One electron on the bare nuclei of C₃H₃ClO₂ (SMILES O=C(O)/C=C\Cl)

The 9 nuclei of C₃H₃ClO₂ are fixed by this idealized Z-matrix, in bohr and degrees:
O1
C2 O1 2.3
O3 C2 2.55 O1 122
C4 C2 2.8 O1 129 O3 180
C5 C4 2.5 C2 126 O1 0
Cl6 C5 3.25 C4 127 C2 0
H7 O3 1.85 C2 103 O1 0
H8 C4 2.05 C2 115 O1 180
H9 C5 2.05 C4 122 C2 180
One nonrelativistic electron in ℝ³ has H = −½Δ − Σ Zᵢ/rᵢ in atomic units. We enclose the deepest levels of this ion, C₃H₃ClO₂⁵³⁺.

Bounds are rounded outwards (lower ones down, upper ones up). Percentages come from the printed numbers.

Near a nucleus Z, the other 8 attract by Φ + U₁ + U₂ + …, where the multipole Uₗ has the angular mean square (Mₗrˡ)²/(2l+1), so M₁ is the field. Its 1s level should be near e = −Z²/2 − Φ. Distances are shown rounded, but all sums use them unrounded.
Cl6: Φ = 8/5.82 + 6/6.11 + 8/8.61 + 6/5.16 + 6/3.25 + 1/9.48 + 1/6.997 + 1/4.42 ≈ 6.770, so e ≈ −151.270. The fields, 0.57 from C5, 0.24 from O1, 0.23 from C4, 0.16 from C2 and 4 more, combine to M₁ = 1.21; M₂ = 0.232 and M₃ = 0.058.

Cutting space into disjoint balls and their exterior, with Neumann conditions, lowers every level. For a nucleus alone in a ball of radius d, the slopes of hydrogen's regular s and p solutions at Zd give floors, in units of Z²: Cl (d = 0.9) has its first two levels above −0.501×289 and −0.126×289; O (d = 0.6) has no level under −0.509×64; C (d = 0.7) has no level under −0.522×36; H (d = 0.5) has no level under −3.056. In O1's ball the others attract by at most Σ Z/(distance − 0.6) ≈ 6/1.7 + 8/3.64 + 6/4.01 + 6/5.12 + 17/5.22 + 1/3.59 + 1/5.68 + 1/7.16, which rounds up to 12.3. The exterior's potential is harmonic, so it is lowest on some ball's surface. For each ball, here are that attraction, the floors under its first two levels, and the floor under the potential on its surface.
ball | others | first | second | surface
O1 | 12.3 | −44.9 | – | −25.7
C2 | 17.7 | −36.5 | – | −26.3
O3 | 11.2 | −43.8 | – | −24.6
C4 | 15.5 | −34.3 | – | −24.1
C5 | 15.6 | −34.4 | – | −24.2
Cl6 | 8.4 | −153.2 | −44.9 | −27.3
H7 (the worst H) | 14.2 | −17.3 | – | −16.2
So at most one level lies under ρ = −44.9, set by O1's first level, and the ground energy is at least −153.2, against −1458 for the united atom. The balls tried give no ρ a full hartree above the 1s levels of C and O, so those aren't enclosed.

With that count, Temple's lower bound lies about σ²/(−44.9 − e) under the energy of a trial function with variance σ². A plain 1s has σ² ≈ M₁²/Z² + 9M₂²/2Z⁴ + 45M₃²/Z⁶. The factor 1 + Σ Uₗ(1/(lZ²) + r/((l+1)Z)), over l ≤ L, cancels those multipoles and gains about 9M₁²/4Z⁴ + 15M₂²/2Z⁶ + 525M₃²/8Z⁸.
Cl6: σ² ≈ 1.21²/289 + 0.232²/18560 + 0.058²/536390 ≈ 0.0051, and with every remainder bounded it is at most 0.0051, costing 0.0051/106 = 4.8×10⁻⁵. Polarizing gains 3.9×10⁻⁵ + 1.7×10⁻⁸ + 3.2×10⁻¹¹, and leaves σ² ≤ 3.2×10⁻⁶, 1.8×10⁻⁸, 1.2×10⁻⁸ for L = 1, 2, 3.

Temple's and Ritz's bounds take 0.1 s of interval arithmetic. The table has the level's enclosure without polarization, its widths before rounding as L grows, and the best enclosure.
level | near | L=0 | widths at L=1, 2, 3 | best | width/Φ
1 | Cl6 | [−151.269699, −151.269650] | 3×10⁻⁸, 2×10⁻¹⁰, 1×10⁻¹⁰ | [−151.269689688, −151.269689687] | 1×10⁻⁸%

To more digits Cl6's e is in [−151.2696503, −151.2696502], so level 1 lies between 3.93×10⁻⁵ and 3.95×10⁻⁵ below it. The balls' −153.2 was 1.3% too low.